Order of two Bloch levels at M in a hexagonal lattice with plane group p6

A particle in the infinite continuum has H = −∇² + V, with

V = −0.2 C₁ − 0.1 C₂ + 0.1 C₃
C₁ = cos x + cos y + cos(x − y)
C₂ = cos(3x − y) + cos(2x − 3y) + cos(x + 2y)
C₃ = cos(3x − 2y) + cos(2x + y) + cos(x − 3y)

The coordinates are the phases bᵢ·r of the cell's reciprocal basis, so ∇² = ∂x² + ∂x∂y + ∂y², with energies in units of ħ²b₁²/2m. Reciprocal vectors G = (h, j) have integer entries, and |G|² = h² + hj + j².

At Bloch vector k = (1/2, 0), sector A is odd under (x, y) → (−x, −y). Sector B is even under (−x, −y). Bound their lowest levels, E_A and E_B, and Δ = E_B − E_A.

Bounds are rounded outwards (lower ones down, upper ones up), and each term in a sum's upper bound is rounded up. Percentages, and bounds on Δ for this V, come from the printed numbers.

Term by term V ≥ −(0.2×3 + 0.1×3 + 0.1×3) = −1.2, and subdividing the cell proves V ≥ v = −0.601.

Sector A has symmetrized waves of kinetic energy 0.25, 0.75, 1.75, …, of which 15 are needed.

function | kinetic energy t | mean square
f₁ = sin(x/2) | 0.25 | 1/2
f₂ = sin(3x/2 − y) | 1.75 | 1/2
f₃ = sin(x/2 + y) | 1.75 | 1/2
f₄ = sin(3x/2) | 2.25 | 1/2
f₅ = sin(5x/2 − y) | 4.75 | 1/2
f₆ = sin(3x/2 + y) | 4.75 | 1/2
f₇ = sin(5x/2 − 2y) | 5.25 | 1/2
f₈ = sin(x/2 + 2y) | 5.25 | 1/2
f₉ = sin(3x/2 − 3y) | 6.75 | 1/2
f₁₀ = sin(5x/2 − 3y) | 7.75 | 1/2
f₁₁ = sin(x/2 − 3y) | 7.75 | 1/2
f₁₂ = sin(7x/2 − 2y) | 9.25 | 1/2
f₁₃ = sin(3x/2 + 2y) | 9.25 | 1/2
f₁₄ = sin(7x/2 − y) | 9.75 | 1/2
f₁₅ = sin(5x/2 + y) | 9.75 | 1/2

C₁f₁ = −(1/2) f₁ + (1/2) f₂ + (1/2) f₃ + (1/2) f₄
C₂f₁ = −(1/2) f₅ − (1/2) f₈ − (1/2) f₉ + (1/2) f₁₀ + (1/2) f₁₃ + (1/2) f₁₄
C₃f₁ = −(1/2) f₆ − (1/2) f₇ + (1/2) f₉ − (1/2) f₁₁ + (1/2) f₁₂ + (1/2) f₁₅
Vf₁ = 0.1 f₁ − 0.1 f₂ − 0.1 f₃ − 0.1 f₄ + 0.05 f₅ − 0.05 f₆ − 0.05 f₇ + 0.05 f₈ + 0.1 f₉ − 0.05 f₁₀ − 0.05 f₁₁ + 0.05 f₁₂ − 0.05 f₁₃ − 0.05 f₁₄ + 0.05 f₁₅

So f₁ has energy θ = 0.25 + 0.1 = 0.35, and squared couplings (after normalization) w₂ = 0.1² = 0.01, w₃ = 0.1² = 0.01, w₄ = 0.1² = 0.01, w₅ = 0.05² = 0.0025, w₆ = 0.05² = 0.0025, w₇ = 0.05² = 0.0025, w₈ = 0.05² = 0.0025, w₉ = 0.1² = 0.01, w₁₀ = 0.05² = 0.0025, w₁₁ = 0.05² = 0.0025, w₁₂ = 0.05² = 0.0025, w₁₃ = 0.05² = 0.0025, w₁₄ = 0.05² = 0.0025 and w₁₅ = 0.05² = 0.0025. W = V − v is nonnegative with mean 0.701 in f₁, so Cauchy–Schwarz gives W ≥ |Wf₁⟩⟨Wf₁|/⟨f₁, Wf₁⟩ (Aronszajn). This rank-one term lifts the lowest level of −∇² + v from −0.351 to at least E, for any E between that and the next level, 0.149, at which Σ w/(t + v − E) ≤ 0.701²/(E + 0.351) − 0.701. At E = 0.14 the left side is 0.02/1.009 + 0.01/1.509 + 0.005/4.009 + 0.005/4.509 + 0.01/6.009 + 0.005/7.009 + 0.005/8.509 + 0.005/9.009 ≤ 0.020 + 0.007 + 0.002 + 0.002 + 0.002 + 0.001 + 0.001 + 0.001 = 0.036 and the right is at least 0.299, so E_A ≥ 0.14. V averages −0.05 in f₂, so f₁ + u f₂ has energy (0.35 − 0.2 u + 1.7 u²)/(1 + u²), and u = 0.074 gives E_A ≤ 0.35.

Sector B starts at t = 0.25, 0.75, 1.75, …, of which 16 are needed.

function | t | mean square
g₁ = cos(x/2) | 0.25 | 1/2
g₂ = cos(x/2 − y) | 0.75 | 1/2
g₃ = cos(3x/2 − y) | 1.75 | 1/2
g₄ = cos(x/2 + y) | 1.75 | 1/2
g₅ = cos(3x/2) | 2.25 | 1/2
g₆ = cos(5x/2 − y) | 4.75 | 1/2
g₇ = cos(3x/2 + y) | 4.75 | 1/2
g₈ = cos(5x/2 − 2y) | 5.25 | 1/2
g₉ = cos(x/2 + 2y) | 5.25 | 1/2
g₁₀ = cos(3x/2 − 3y) | 6.75 | 1/2
g₁₁ = cos(5x/2 − 3y) | 7.75 | 1/2
g₁₂ = cos(x/2 − 3y) | 7.75 | 1/2
g₁₃ = cos(7x/2 − 2y) | 9.25 | 1/2
g₁₄ = cos(3x/2 + 2y) | 9.25 | 1/2
g₁₅ = cos(7x/2 − y) | 9.75 | 1/2
g₁₆ = cos(5x/2 + y) | 9.75 | 1/2

C₁g₁ = (1/2) g₁ + g₂ + (1/2) g₃ + (1/2) g₄ + (1/2) g₅
C₂g₁ = (1/2) g₆ + (1/2) g₉ + (1/2) g₁₀ + (1/2) g₁₁ + (1/2) g₁₄ + (1/2) g₁₅
C₃g₁ = (1/2) g₇ + (1/2) g₈ + (1/2) g₁₀ + (1/2) g₁₂ + (1/2) g₁₃ + (1/2) g₁₆
Vg₁ = −0.1 g₁ − 0.2 g₂ − 0.1 g₃ − 0.1 g₄ − 0.1 g₅ − 0.05 g₆ + 0.05 g₇ + 0.05 g₈ − 0.05 g₉ − 0.05 g₁₁ + 0.05 g₁₂ + 0.05 g₁₃ − 0.05 g₁₄ − 0.05 g₁₅ + 0.05 g₁₆

Here θ = 0.25 − 0.1 = 0.15, and w₂ = 0.2² = 0.04, w₃ = 0.1² = 0.01, w₄ = 0.1² = 0.01, w₅ = 0.1² = 0.01, w₆ = 0.05² = 0.0025, w₇ = 0.05² = 0.0025, w₈ = 0.05² = 0.0025, w₉ = 0.05² = 0.0025, w₁₁ = 0.05² = 0.0025, w₁₂ = 0.05² = 0.0025, w₁₃ = 0.05² = 0.0025, w₁₄ = 0.05² = 0.0025, w₁₅ = 0.05² = 0.0025 and w₁₆ = 0.05² = 0.0025. Now W has mean 0.501, and E = −0.03 lies between −0.351 and 0.149. The sum is 0.04/0.179 + 0.02/1.179 + 0.01/1.679 + 0.005/4.179 + 0.005/4.679 + 0.005/7.179 + 0.005/8.679 + 0.005/9.179 ≤ 0.224 + 0.017 + 0.006 + 0.002 + 0.002 + 0.001 + 0.001 + 0.001 = 0.254, against 0.501²/0.321 − 0.501 ≥ 0.28, so E_B ≥ −0.03. V averages 0 in g₂, so g₁ + u g₂ has energy (0.15 − 0.4 u + 0.75 u²)/(1 + u²), and u = 0.3 gives E_B ≤ 0.09.

So far −0.38 ≤ Δ ≤ −0.05, which already puts B lower. Now let P project on a sector's n functions of least kinetic energy, listed above or not. Ritz's upper bound ignores the rest. Schur's lower bound keeps the couplings to them, but lowers V to −0.601 among them. Aronszajn's lowers W = V + 0.601 ≥ 0 to WP(PWP)⁻¹PW, and also bounds the second level, which Temple's inequality needs.

sector | n | Ritz (upper) | Schur | Aronszajn | Temple | (upper − best lower)/splitting | time
A | 1 | 0.35 | 0.14 | 0.14 | no bound | 80% | 4 ms
A | 4 | 0.336 | 0.319 | 0.320 | 0.208 | 6.1% | 4 ms
A | 9 | 0.3279 | 0.3232 | 0.3233 | 0.2531 | 1.8% | 4 ms
A | 21 | 0.323734 | 0.323721 | 0.323721 | 0.323327 | 0.0050% | 6 ms
A | 48 | 0.32372256 | 0.32372238 | 0.32372238 | 0.32371087 | 6.9×10⁻⁵% | 9 ms
B | 1 | 0.15 | −0.07 | −0.03 | −0.30 | 69% | 4 ms
B | 4 | 0.071 | 0.059 | 0.060 | 0.027 | 4.2% | 4 ms
B | 9 | 0.0638 | 0.0619 | 0.0619 | 0.0458 | 0.73% | 4 ms
B | 21 | 0.062105 | 0.062076 | 0.062076 | 0.061622 | 0.011% | 6 ms
B | 48 | 0.06207751 | 0.06207745 | 0.06207745 | 0.06207555 | 2.3×10⁻⁵% | 9 ms

Hence −0.26164511 ≤ Δ ≤ −0.26164487, and B is lower. Among all the levels at this k (uncertified), E_A is band 2 and E_B is band 1.

First-order perturbation theory gives Δ = −0.2. Second order gives 0.35 − 0.02/1.5 − 0.01/2 − 0.005/4.5 − 0.005/5 − 0.01/6.5 − 0.005/7.5 − 0.005/9 − 0.005/9.5 ≈ 0.32627 for A, which is provably too high, by about 0.97% of |Δ|. For B it gives 0.15 − 0.04/0.5 − 0.02/1.5 − 0.01/2 − 0.005/4.5 − 0.005/5 − 0.005/7.5 − 0.005/9 − 0.005/9.5 ≈ 0.04781, which is provably too low, by about 5.5% of |Δ|.

By Hellmann–Feynman, ⟨C⟩ is a level's slope in that term's amplitude. The means in the converged states are uncertified, and the last column is proved.

term | mean in f₁ | in state A | in g₁ | in state B | Δ without the term
C₁ | −1/2 | −0.28 | 1/2 | 1.27 | [0.00152, 0.00153]
C₂ | 0 | 0.04 | 0 | 0.04 | [−0.262, −0.261]
C₃ | 0 | −0.06 | 0 | −0.003 | [−0.268, −0.267]

Removing C₁ reverses the order.